Free energy of a spin-1/2 Heisenberg cluster on the truncated tetrahedron

Quantum spins a, b, c, d, e, f, g, h, i, j, k, l of size 1/2 have H = ΣJ S·S′ = a·b + a·j + b·c + b·g + c·d + d·e + e·f + e·l + f·g + g·h + h·i + i·j + j·k + k·l + 3 (a·c + d·l + f·h + i·k). With ħ and Boltzmann's constant 1, bound F = −T ln Z at T = 2.

Bounds are rounded outwards (lower ones down, upper ones up), and the gaps between them come from the printed numbers.

There are 2¹² = 4096 states. With X = S(S + 1) = 3/4, the means mₙ of Hⁿ over them are m₁ = 0, m₂ = ΣJ²XX′/3 = (14×(3/4)² + 4×9×(3/4)²)/3 = 75/8 and, with four triangles, abc, del, fgh and ijk, m₃ = (2/3)ΣΠ(JX) − ΣJ³XX′/6 = (2/3)(4×81/64) − (549/8)/6 = −129/16. Exact integer traces give the next ones as 939/4, −19935/32, 295767/32, −2860935/64.

Adding angular momenta, b·(a + c + g) ≥ −5/4, 3 a·c ≥ −9/4, j·(a + i + k) ≥ −5/4, d·(c + e) ≥ −1, 3 d·l ≥ −9/4, f·(e + g) ≥ −1, l·(e + k) ≥ −1, 3 f·h ≥ −9/4, h·(g + i) ≥ −1 and 3 i·k ≥ −9/4, so H ≥ −31/2. Parallel spins give the ceiling 13/2.

Z/4096 is the mean over the spectrum of φ(x) = exp(−(1/2)x), whose derivatives alternate in sign. A Gauss, Radau or Lobatto rule replaces the spectrum by a few weighted nodes with the same first K moments. It fixes none, one or both of those two ends as nodes, and the others are the roots of an orthogonal polynomial. By Hermite's remainder it overestimates Z if it has a node at −31/2, and otherwise underestimates it.
K = 2: Radau gives (75/1997) φ(−31/2) + 0.9624 φ(75/124) ≈ 87.19 + 0.71, so F ≥ −25.588.
   Radau gives (338/413) φ(−75/52) + (75/413) φ(13/2) ≈ 1.6833 + 0.0070, so F ≤ −17.685.
K = 3: Lobatto gives 0.012232 φ(−31/2) + 0.8495 φ(−0.8352) + 0.1383 φ(13/2) ≈ 28.40 + 1.29 + 0.01, so F ≥ −23.418.
   Gauss, from the roots of 200x² + 172x − 1875, gives 0.43046 φ(−3.5219) + 0.5695 φ(2.662) ≈ 2.5044 + 0.1505, so F ≤ −18.588.
K = 4: Radau, from the roots of 174036x² − 35404x − 1519647, gives 0.002741 φ(−31/2) + 0.5086 φ(−2.855) + 0.4887 φ(3.058) ≈ 6.363 + 2.120 + 0.106, so F ≥ −20.937.
   Radau, from the roots of 628x² + 2124x − 3603, gives 0.2674 φ(−4.623) + 0.6704 φ(1.241) + 0.06219 φ(13/2) ≈ 2.698 + 0.360 + 0.002, so F ≤ −18.872.
K = 5: Lobatto, from the roots of 700406x² + 1606931x − 4654767, gives 0.0009854 φ(−31/2) + 0.33662 φ(−3.9688) + 0.6122 φ(1.675) + 0.05016 φ(13/2) ≈ 2.2877 + 2.4488 + 0.2650 + 0.0019, so F ≥ −19.856.
   Gauss, from the roots of x³ + 2.4692x² − 22.917x − 15.086, gives 0.1293 φ(−5.913) + 0.5918 φ(−0.6267) + 0.2789 φ(4.071) ≈ 2.4865 + 0.8096 + 0.0364, so F ≤ −19.042.
K = 6: Radau, from the roots of x³ + 1.1061x² − 22.639x − 3.1841, gives 0.00028186 φ(−31/2) + 0.17616 φ(−5.2798) + 0.58788 φ(−0.13981) + 0.2357 φ(4.313) ≈ 0.6544 + 2.4683 + 0.6304 + 0.0273, so F ≥ −19.296.
   Radau, from the roots of x³ + 5.5986x² − 12.332x − 33.040, gives 0.07560 φ(−6.703) + 0.48590 φ(−1.7356) + 0.4099 φ(2.840) + 0.02861 φ(13/2) ≈ 2.1580 + 1.1573 + 0.0991 + 0.0011, so F ≤ −19.092.

Twenty traces took 33 s. Gaps are relative to −T ln 4096 − F, which is 2.48 at the last row's midpoint, and K = 11 is skipped.
K | F ≥ | F ≤ | gap
6 | −19.296 | −19.092 | 8.2%
7 | −19.169 | −19.113 | 2.3%
8 | −19.130 | −19.117 | 0.52%
9 | −19.1219 | −19.1194 | 0.10%
10 | −19.12015 | −19.11971 | 0.018%
12 | −19.119798 | −19.119786 | 0.00048%
13 | −19.1197898 | −19.1197881 | 6.9×10⁻⁵%
For the lower bound at K = 6, the bond-by-bond floor −39/2 gives −19.545, and the floor −10.03 from a certified diagonalization gives −19.155.

The susceptibility has χT = tr M²e^(−H/T)/Z, with M = ΣSᶻ. The same rules bound that trace, on the spectrum weighted by M², and it is divided by the opposite bound on Z. The mean of M² over all states is ΣX/3 = 3, that of M²H is (2/9)ΣJXX′ = 13/4, and higher powers of H give 117/4, 961/16, 5367/8, 83043/64. With K = 12:
T | F ≥ | F ≤ | χT ≥ | χT ≤
8 | −67.147 | −67.146 | 2.604 | 2.605
4 | −34.505 | −34.504 | 2.241 | 2.242
2 | −19.120 | −19.119 | 1.652 | 1.653
1 | −12.89 | −12.86 | 1.01 | 1.06
1/2 | −12.49 | −10.86 | 0.02 | 34.32